Forces and potentials from energy bounds for ¹A′ and ³A′ in He₃⁴⁺ (triangle with sides R and 3R/2 at 120°, R = 1.25 bohr)

Two electrons move in the continuum around fixed nuclei: He(1) is a distance R from He(2) and He(3) is 3R/2 from it, at an angle of 120°, where R = 1.25. In atomic units Ĥ = h₁ + h₂ + 1/r₁₂, with h = −∇²/2 − 2/r_He(1) − 2/r_He(2) − 2/r_He(3). Energies omit the nuclear repulsion, 4/1.25 + 4/1.875 + 4/2.724 ≈ 6.802. The point group is Cs, with He(1) at (1.27, 0, 0), He(2) at (0.14, −0.53, 0) and He(3) at (−1.40, 0.53, 0). In each of the sectors ¹A′ (totally symmetric) and ³A′, the levels are E₀ ≤ E₁ ≤ …, with each multiplet counted once. What does an enclosure of E₀ prove about the exact state?

Bounds are rounded outwards (lower ones and ρ down, upper ones up), and the factor 2λ + 2c − s is rounded up. Relative widths come from the printed numbers.

Certified lower bounds on the levels of h include −4.916 (1a′), −3.900 (2a′) and −3.532 (3a′). Their sums bound the levels of Ĥ, as the repulsion is positive. Bazley's projection, 1/r₁₂ ≥ (Q r₁₂ Q)⁻¹ with Q spanned by the pairs of 25 orbitals, restores part of it:

sector | some low configurations without repulsion | Bazley's E₀ ≥ | Bazley's E₁ ≥
¹A′ | (1a′)² −9.832, 1a′ 2a′ −8.816, 1a′ 3a′ −8.448 | −8.838 | −8.174
³A′ | 1a′ 2a′ −8.816, 1a′ 3a′ −8.448, 2a′ 3a′ −7.432 | −8.293 | −7.802

A normalized ψ of K correlated Gaussians has λ = ⟨Ĥ⟩ and r = (Ĥ − λ)ψ. Even with half its kinetic energy, h is certified to stay above −7.3. So with T the electrons' kinetic energy and any s > 0, Ĥ + c ≥ (T + s)/2 for c = 14.6 + s/2. Given ρ ≤ E₁ and μ ≥ ⟨r|(Ĥ + c)⁻¹|r⟩, the weighted Temple inequality bounds λ − E₀ by ε = μ(ρ + c)/(ρ − λ). Where Bazley's bound on E₀ is closer, ε is the distance to that. The part χ of ψ orthogonal to the exact state lies above ρ and has ⟨χ|Ĥ − E₀|χ⟩ ≤ ε, so ‖χ‖² ≤ b = ε/(ρ − λ) and ⟨χ|T|χ⟩ ≤ τ = 2ε + (2λ + 2c − s)b. By hydrogen's inequality ⟨χ|1/r|χ⟩ ≤ ‖χ‖‖∇χ‖, its 1/r₁₂ is at most √(bτ), and its Σ1/r over both electrons twice that. For an operator A ≥ 0, √⟨A⟩ obeys the triangle inequality, so the exact mean lies between the two values (√⟨ψ|A|ψ⟩ ± √⟨χ|A|χ⟩)², once the larger is divided by 1 − b. Each step is rounded outwards, with μ covering the rounding of λ, and each ± has one more unit in its last digit for the rounding of the root before it.

¹A′ has ρ = −8.174, s = 2 and c = 15.6. Some smaller bases give:

K | λ | μ | ε | b | τ | √(T in ψ) ± √τ | exact T
32 | −8.782 | 0.0114 | 0.056 | 0.0922 | 1.19 | 1.90 ± 1.11 | [0.6, 10.0]
64 | −8.7860 | 0.00176 | 0.0214 | 0.0350 | 0.450 | 1.903 ± 0.672 | [1.5, 6.9]
128 | −8.78664 | 0.000199 | 0.00242 | 0.00396 | 0.0509 | 1.903 ± 0.227 | [2.8, 4.6]

At K = 256 (42 s), λ = −8.786715 and μ = 2.17×10⁻⁵. Rounding up, ε = 0.000264, b = 0.000264/0.612715 = 0.000431, τ = 2·0.000264 + 11.63·0.000431 = 0.00555 and √(bτ) = 0.00155.

A | mean in ψ | its root ± √(bound in χ) | exact mean | relative width
T | 3.62098 | 1.9029 ± 0.0746 | [3.34, 3.92] | 16%
1/r₁₂ | 0.91260 | 0.9553 ± 0.0395 | [0.83, 1.00] | 19%
Σ1/r_He(1) | 2.48842 | 1.5775 ± 0.0558 | [2.31, 2.67] | 14%
Σ1/r_He(2) | 3.00144 | 1.7325 ± 0.0558 | [2.81, 3.20] | 13%
Σ1/r_He(3) | 1.17029 | 1.0818 ± 0.0558 | [1.05, 1.30] | 21%

³A′ has ρ = −7.802, s = 2 and c = 15.6. Some smaller bases give:

K | λ | μ | ε | b | τ | √(T in ψ) ± √τ | exact T
32 | −8.278 | 0.00989 | 0.015 | 0.0316 | 0.430 | 2.040 ± 0.657 | [1.9, 7.6]
64 | −8.2815 | 0.00138 | 0.0115 | 0.0240 | 0.327 | 2.041 ± 0.573 | [2.1, 7.1]
128 | −8.28206 | 0.000158 | 0.00257 | 0.00536 | 0.0729 | 2.041 ± 0.271 | [3.1, 5.4]

At K = 256 (39 s), λ = −8.282117 and μ = 1.87×10⁻⁵. Rounding up, ε = 0.000304, b = 0.000304/0.480117 = 0.000634, τ = 2·0.000304 + 12.64·0.000634 = 0.00863 and √(bτ) = 0.00234.

A | mean in ψ | its root ± √(bound in χ) | exact mean | relative width
T | 4.16733 | 2.0414 ± 0.0930 | [3.79, 4.56] | 18%
1/r₁₂ | 0.49790 | 0.7056 ± 0.0485 | [0.43, 0.57] | 28%
Σ1/r_He(1) | 2.03688 | 1.4272 ± 0.0686 | [1.84, 2.24] | 20%
Σ1/r_He(2) | 2.19967 | 1.4831 ± 0.0686 | [2.00, 2.41] | 19%
Σ1/r_He(3) | 2.23712 | 1.4957 ± 0.0686 | [2.03, 2.45] | 19%

The total energy E is E₀ ∈ [λ − ε, λ] plus the centres' own [6.8015, 6.8016]. The virial theorem gives the force on a uniform stretch, −R dE/dR = E + ⟨T⟩:

state | E | E + ⟨T⟩ | dE/dR | the frame tends to
¹A′ | [−1.9855, −1.9851] | [1.3545, 1.9349] | [−1.55, −1.08] | expand
³A′ | [−1.4810, −1.4805] | [2.3090, 3.0795] | [−2.47, −1.84] | expand

The exact means are ordered (with overlapping ones in braces) as follows.
T: {¹A′, ³A′}
1/r₁₂: ³A′ < ¹A′
Σ1/r_He(1): ³A′ < ¹A′
Σ1/r_He(2): ³A′ < ¹A′
Σ1/r_He(3): ¹A′ < ³A′